Heat-bath dynamics of the paths of a 3-state Markov chain

A doubly infinite sequence of the letters a, b, c is a stationary Markov chain, whose transition matrix is [[2,1,2], [3,1,1], [2,2,1]]/5. At rate 1 each site is redrawn given all the others. Bound the generator's gap Δ in equilibrium.

All bounds are rounded outwards (lower ones down, upper ones up). The percentage width comes from the printed bounds, as does the percentage after “at least”, which is rounded down.

Minus the generator is H = Σhᵢ, with projectors hᵢ = 1 − (conditional average over site i). In each context, with a dot for that site, the odds of a:b:c are
4:3:4 in a·a
2:1:4 in a·b
4:1:2 in a·c
6:3:2 in b·a
3:1:2 in b·b
6:1:1 in b·c
2:3:1 in c·a
1:1:1 in c·b
4:2:1 in c·c

Path coupling gives Δ ≥ κ if a one-site difference between two copies always heals faster, by κ, than it spreads. The difference heals at rate 1, and spreads at the total variation by which it shifts a neighbour's law. When the site beyond is a, b, c, that is:
difference | left | right | worst total
a/b | 16/77, 5/33, 1/6 | 2/11, 5/21, 5/28 | 103/231
a/c | 16/77, 9/44, 5/21 | 5/22, 5/21, 1/7 | 10/21
b/c | 2/7, 1/4, 5/21 | 5/22, 1/6, 5/28 | 79/154
So κ = 1 − 79/154 = 75/154.

H² is H plus anticommutators, and only nearby ones can be negative. They obey {hᵢ,hⱼ} ≥ −c(hᵢ + hⱼ), with c the largest canonical correlation below 1 between the two sites, given the rest. The leading cases, one for each nonzero value:
context | joint weights | c²
a··a | [[8,6,8], [6,3,2], [8,12,4]] | 65219x² − 5621x + 100 = 0, x = 0.0611
a··b | [[4,2,8], [3,1,2], [4,4,4]] | 33957x² − 2919x + 50 = 0, x = 0.0623
a··c | [[8,2,4], [6,1,1], [8,4,2]] | (1078x − 25)(49x − 2) = 0, x = 2/49
b··a | [[12,9,12], [6,3,2], [4,6,2]] | 63888x² − 4631x + 75 = 0, x = 0.0481
b··b | [[6,3,12], [3,1,2], [2,2,2]] | 22176x² − 1664x + 25 = 0, x = 0.0543
b··c | [[12,3,6], [6,1,1], [4,2,1]] | 34496x² − 1911x + 25 = 0, x = 0.0342
c··a | [[4,3,4], [6,3,2], [2,3,1]] | (693x − 25)(22x − 1) = 0, x = 1/22
c··b | [[2,1,4], [3,1,2], [1,1,1]] | (36x − 1)(441x − 25) = 0, x = 25/441
c··c | [[8,2,4], [12,2,2], [4,2,1]] | 24696x² − 1596x + 25 = 0, x = (19 + √11)/588
So c ≤ 1/4: H² ≥ (1 − 2c)H gives Δ ≥ 1/2.

The transfer matrix on a, b, c is [[2,1,2], [3,1,1], [2,2,1]]/5. From (x − 1)(25x² + 5x + 1) = 0 its top eigenvalue is 1, with left vector (14, 8, 9) and right (1, 1, 1). So P(aa) = 28/155, P(ab) = 14/155, P(ac) = 28/155, P(ba) = 24/155, P(bb) = 8/155, P(bc) = 8/155, P(ca) = 18/155, P(cb) = 18/155, P(cc) = 9/155.

Upper bounds. A test function Σₓe^(ikx)uₓ gives Δ ≤ f/S, its Dirichlet form over its variance, per site. Below, [w] is 1 where the string w occurs and 0 elsewhere. For u = [c] at k = π, f sums probability × rate × |change|² over one direction of each move that contributes: a(c→a)a 56/775 × 4/11 × 1; a(c→a)b 56/775 × 2/7 × 1; a(c→a)c 28/775 × 4/7 × 1; a(c→b)a 56/775 × 3/11 × 1; a(c→b)b 56/775 × 1/7 × 1; a(c→b)c 28/775 × 1/7 × 1; b(c→a)a 16/775 × 6/11 × 1; b(c→a)b 16/775 × 1/2 × 1; b(c→a)c 8/775 × 3/4 × 1; b(c→b)a 16/775 × 3/11 × 1; b(c→b)b 16/775 × 1/6 × 1; b(c→b)c 8/775 × 1/8 × 1; c(c→a)a 18/775 × 1/3 × 1; c(c→a)b 18/775 × 1/3 × 1; c(c→a)c 9/775 × 4/7 × 1; c(c→b)a 18/775 × 1/2 × 1; c(c→b)b 18/775 × 1/3 × 1; c(c→b)c 9/775 × 2/7 × 1. S is the Fourier sum of the covariances at all distances, and both come from unrounded values. The best few distinct bounds from each length of string, with k the best multiple of π/2 or π/3 for each u:
u | mean | covariance at distance 0, 1, … | k | S | f | Δ ≤
[a] | 14/31 | 238/961, −112/4805, −126/24025 | 2π/3 | 539/1922 | 0.228 | 0.814
[c] | 9/31 | 198/961, −126/4805, −72/24025 | π | 54/217 | 0.1872 | 0.753
[a] − [c] | 5/31 | 688/961, −404/4805, −284/24025 | π | 184/217 | 0.653 | 0.771
[b] − [c] | −1/31 | 526/961, −284/4805, −242/24025 | π | 138/217 | 0.50114 | 0.789
[ac] | 28/155 | 0.148, −784/24025, −0.00373 | 2π/3 | 0.189 | 0.190 | 1.01
[ba] | 24/155 | 0.131, −576/24025, −0.00539 | 2π/3 | 0.165 | 1473/8525 | 1.05
[acb] | 56/775 | 0.0670, −0.00522, −0.00522 | 2π/3 | 0.08112 | 0.1024 | 1.27
[cba] | 54/775 | 0.0648, −0.00485, −0.00485 | 2π/3 | 0.0784 | 0.100 | 1.28
Optimizing u on 2, 3, 4, 5 sites (6, 18, 54, 162 parameters, 0.1 s) gives Δ ≤ 0.6099, 0.6093, 0.6092, 0.6092 at k = 2π/3.

Lower bounds. Let εₘ be the least nonzero level of m consecutive terms with the worst fixed boundary. Terms more than 1 apart commute, so their products are ≥ 0, and ‖h‖ ≤ 1. Squaring the block and adding its translates, as Knabe did, then gives Δ ≥ (mεₘ − 1)/(m − 1). Gosset and Mozgunov's weights j(m + 1 − j) on the terms give (35/32)(ε₅ − 1/7) at m = 5. A semidefinite program also finds a γ for which H² − γH splits into positive m-term pieces and positive distant products, so Δ ≥ γ.
m | largest matrix | εₘ ≥ | that boundary | Knabe | Gosset–Mozgunov | unknowns in the program | γ | seconds
2 | 9 | 0.7503 | a…b | 0.5006 | 0.5006 | 27 | 0.593 | 0.03
3 | 27 | 0.6867 | c…a | 0.530 | 0.537 | 324 | 0.6075 | 0.1
4 | 81 | 0.6559 | c…a | 0.5412 | 0.542 | – | not run | 0.04
5 | 243 | 0.6462 | a…a | 0.557 | 0.550 | – | not run | 0.3

So 0.6075 ≤ Δ ≤ 0.6092, a width of 0.28% of the upper bound. The level ε₅ exceeds Δ by at least 6.0%.